A one-dimensional mixture of three Bose gases with contact repulsion

Spinless particles fill an infinite line, with ħ = 1, total density 1 and pair potentials λc δ(x − x′). We bound the ground-state energy per particle, E, at λ = 0.05, 0.2, 1 and 5.

Species | Density | Mass | c with A | c with B | c with C
A (boson) | 0.4 | 1 | 3 | 2 | 0
B (boson) | 0.3 | 1 | 2 | 4 | 3
C (boson) | 0.3 | 1 | 0 | 3 | 6

Bounds on E and e(γ) are rounded outwards (lower ones down, upper ones up). Gaps come from the printed numbers.

A Lieb–Liniger gas of density n, inverse mass μ and coupling g has the energy density μn³e(γ)/2, with γ = g/(μn). Here e rises from γ at weak coupling to π²/3, and is enclosed from its integral equation, at the unrounded γ. The lowest state of any symmetry is bosonic, so this is a lower bound for any set of species that share μ and g. Split H into such pieces, where the μ's of those that hold a species add to at most its 1/mass, and the g's of those that hold a pair to at most its λc. The pieces' energies add to a lower bound.

λ | Piece | n | μ | g | γ | e(γ) ≥ | Energy
0.05 | AB | 0.7 | 0.6 | 0.1 | 0.238 | 0.1924 | 0.01980
0.05 | BC | 0.6 | 0.398 | 0.1 | 0.419 | 0.3150 | 0.01354
0.05 | A | 0.4 | 0.4 | 0.05 | 0.313 | 0.2446 | 0.00313
0.05 | C | 0.3 | 0.602 | 0.2 | 1.11 | 0.6906 | 0.00561
So E ≥ 0.0420. Unused coupling: BC 0.05.
0.2 | AB | 0.7 | 0.6 | 0.4 | 0.952 | 0.6156 | 0.06335
0.2 | BC | 0.6 | 0.4 | 0.4 | 1.67 | 0.9283 | 0.04010
0.2 | A | 0.4 | 0.4 | 0.2 | 1.25 | 0.7557 | 0.00967
0.2 | C | 0.3 | 0.6 | 0.8 | 4.44 | 1.671 | 0.01354
So E ≥ 0.1266. Unused coupling: BC 0.2.
1 | AB | 0.7 | 0.58 | 2 | 4.93 | 1.756 | 0.1747
1 | BC | 0.6 | 0.417 | 2 | 7.99 | 2.145 | 0.0966
1 | A | 0.4 | 0.42 | 1 | 5.95 | 1.912 | 0.0257
1 | C | 0.3 | 0.583 | 4 | 22.9 | 2.785 | 0.0219
So E ≥ 0.318. Unused coupling: BC 1.
5 | AB | 0.7 | 0.79 | 10 | 18.1 | 2.673 | 0.3622
5 | BC | 0.6 | 0.21 | 10 | 79.4 | 3.130 | 0.0710
5 | A | 0.4 | 0.21 | 5 | 59.5 | 3.079 | 0.0207
5 | C | 0.3 | 0.79 | 20 | 84.4 | 3.139 | 0.0335
So E ≥ 0.487. Unused coupling: BC 5.

From above, a group of species shares one Lieb–Liniger wavefunction, with μ averaged over its particles and g over its pairs. Groups that overlap are independent, and add the mean field λc n n′ for each two of their species. Separate domains divide the line; n is then the density inside one, and its energy is weighted by its share.

λ | Group | Domain (share) | n | μ | g | γ | e(γ) ≤ | Energy
0.05 | A | 1 (1) | 0.4 | 1 | 0.15 | 0.375 | 0.2866 | 0.00917
0.05 | BC | 1 (1) | 0.6 | 1 | 0.2 | 0.333 | 0.2589 | 0.02796
Mean field adds 0.01200, so E ≤ 0.0492.
0.2 | A | 1 (0.62) | 20/31 | 1 | 0.6 | 0.930 | 0.6045 | 0.05032
0.2 | C | 1 (0.62) | 15/31 | 1 | 1.2 | 2.48 | 1.206 | 0.04235
0.2 | B | 2 (0.38) | 15/19 | 1 | 0.8 | 1.01 | 0.6457 | 0.06037
So E ≤ 0.1531.
1 | A | 1 (0.61) | 40/61 | 1 | 3 | 4.58 | 1.696 | 0.1459
1 | C | 1 (0.61) | 30/61 | 1 | 6 | 12.2 | 2.446 | 0.0887
1 | B | 2 (0.39) | 10/13 | 1 | 4 | 5.20 | 1.802 | 0.1599
So E ≤ 0.395.
5 | A | 1 (0.6) | 2/3 | 1 | 15 | 22.5 | 2.7787 | 0.2470
5 | C | 1 (0.6) | 0.5 | 1 | 30 | 60.0 | 3.0814 | 0.1156
5 | B | 2 (0.4) | 0.75 | 1 | 20 | 26.7 | 2.8494 | 0.2404
So E ≤ 0.603.

Method | λ = 0.05 | λ = 0.2 | λ = 1 | λ = 5
E ≥, pieces of one species (0.08 s per λ) | 0.0240 | 0.0660 | 0.137 | 0.179
E ≥, pieces of up to two species (0.05 s) | 0.0420 | 0.1266 | 0.318 | 0.487
E ≥, pieces of up to three species (0.05 s) | 0.0420 | 0.1266 | 0.318 | 0.487
E ≤, all independent | 0.0496 | 0.1681 | 0.648 | 2.730
E ≤, one group | 0.0517 | 0.1769 | 0.591 | 1.218
E ≤, all apart | 0.0838 | 0.2707 | 0.787 | 1.355
E ≤, best grouping | 0.0492 | 0.1531 | 0.395 | 0.603
best gap/upper bound | 15% | 17% | 19% | 19%